First stop band for sound in a laminate of three layers

Longitudinal waves cross an infinite laminate of period 1, obeying −(p u′)′ = λ w u with λ = (2πν)². Its layers have thicknesses d = 0.2, 0.2 and 0.6, moduli p = 1, 20 and 50, and densities w = 5, 1.5 and 2. Bound the frequencies ν₁ and ν₂ at the edges of the first gap.

Bounds are rounded outwards (lower ones down, upper ones up). Percentages come from the printed numbers, and those after “at least” are rounded down.

The edges are the two lowest antiperiodic eigenvalues λⱼ = 1/xⱼ, and by Hadamard's theorem the period's transfer matrix has (2 + tr T)/4 = Π(1 − λxⱼ). A layer with r = d/p, m = wd and φ² = λrm multiplies (u, pu′) by [[cos φ, r sin φ/φ], [−λm sin φ/φ, cos φ]]. The running product T is a power series with exact rational coefficients, shown here cut short and rounded:

through layer | r | m | T₁₁ | T₁₂ | T₂₁ | T₂₂
1 | 0.2 | 1 | 1 − 0.1λ + 0.0016667λ² | 0.2 − 0.0066667λ | −λ + 0.033333λ² | 1 − 0.1λ + 0.0016667λ²
2 | 0.01 | 0.3 | 1 − 0.1115λ + 0.0021554λ² | 0.21 − 0.0079717λ | −1.3λ + 0.064983λ² | 1 − 0.1615λ + 0.0038470λ²
3 | 0.012 | 1.2 | 1 − 0.1343λ + 0.0037841λ² | 0.222 − 0.011450λ | −2.5λ + 0.21102λ² | 1 − 0.4207λ + 0.015189λ²

The full, unrounded product has
(2 + tr T)/4 ≈ 1 − 0.13875 λ + 0.004743334 λ² − 6.153874×10⁻⁵ λ³ + 4.232175×10⁻⁷ λ⁴ − 1.808982×10⁻⁹ λ⁵ + …

The xⱼ are the Green's operator's eigenvalues, all positive, and Newton's identities give its traces sₙ = Σ xⱼⁿ:
s₁ = Σr Σm/4 = 0.222×2.5/4 = 0.13875
s₂ ≈ 0.13875 s₁ − 0.004743334 × 2 ≈ 0.009764895
s₃ ≈ 0.13875 s₂ − 0.004743334 s₁ + 6.153874×10⁻⁵ × 3 ≈ 0.0008813578
s₄ ≈ 0.13875 s₃ − 0.004743334 s₂ + 6.153874×10⁻⁵ s₁ − 4.232175×10⁻⁷ × 4 ≈ 8.281587×10⁻⁵
s₅ ≈ 0.13875 s₄ − 0.004743334 s₃ + 6.153874×10⁻⁵ s₂ − 4.232175×10⁻⁷ s₁ + 1.808982×10⁻⁹ × 5 ≈ 7.861370×10⁻⁶

Since x₁ ≤ s₁, ν₁ ≥ 0.427 (Lyapunov, Krein). The ratio sₙ/sₙ₋₁ bounds x₁ from below, being a weighted mean of the xⱼ. Likewise the roots of (s₃ − xs₂)(s₅ − xs₄) = (s₄ − xs₃)² are Ritz values, and bound x₁ and x₂ from below. From these s₂ to s₅, x² − 0.118352x + 0.00220121 ≈ 0, so x₁ ≥ 0.095239 and x₂ ≥ 0.0231. Each leaves less of s₅ for the other: x₁⁵ + x₂⁵ ≤ s₅, with x₂ ≤ x₁, gives x₁ ≤ 0.095286 and x₂ ≤ 0.0304. The exact traces confirm all four. Without rounding, in terms of ν = 1/(2π√x), and ending at other traces, against a true gap of about 0.48376 (uncertified, from the roots of 2 + tr T):

last trace | ν₁ | ν₂ | share of the gap proved
1 | ≥ 0.427 | ≥ 0.604 | none
2 | [0.506, 0.600] | ≥ 0.604 | 0.827%
3 | [0.513, 0.530] | ≥ 0.693 | 33.7%
4 | [0.5153, 0.5176] | [0.784, 1.423] | 55.1%
5 | [0.51559, 0.51572] | [0.914, 1.047] | 82.3%
6 | [0.5156170, 0.5156227] | [0.978, 1.007] | 95.6%
7 | [0.5156182, 0.5156186] | [0.9953, 1.0007] | 99.2%
8 | [0.5156183, 0.5156184] | [0.99863, 0.99962] | 99.8%
9 | [0.5156183, 0.5156184] | [0.99923, 0.99943] | 99.97%

Nine traces take 34 ms and forbid 0.5156184 < ν < 0.99923, a band 64% as wide as its central frequency. By their upper bounds, the two edges supply at least 68% and 18% of s₁, and 98% and 1.8% of s₃. The travel time is Σ√(rm) ≈ 0.447 + 0.0548 + 0.120, so Bragg's condition gives ν ≈ 0.804, inside the gap.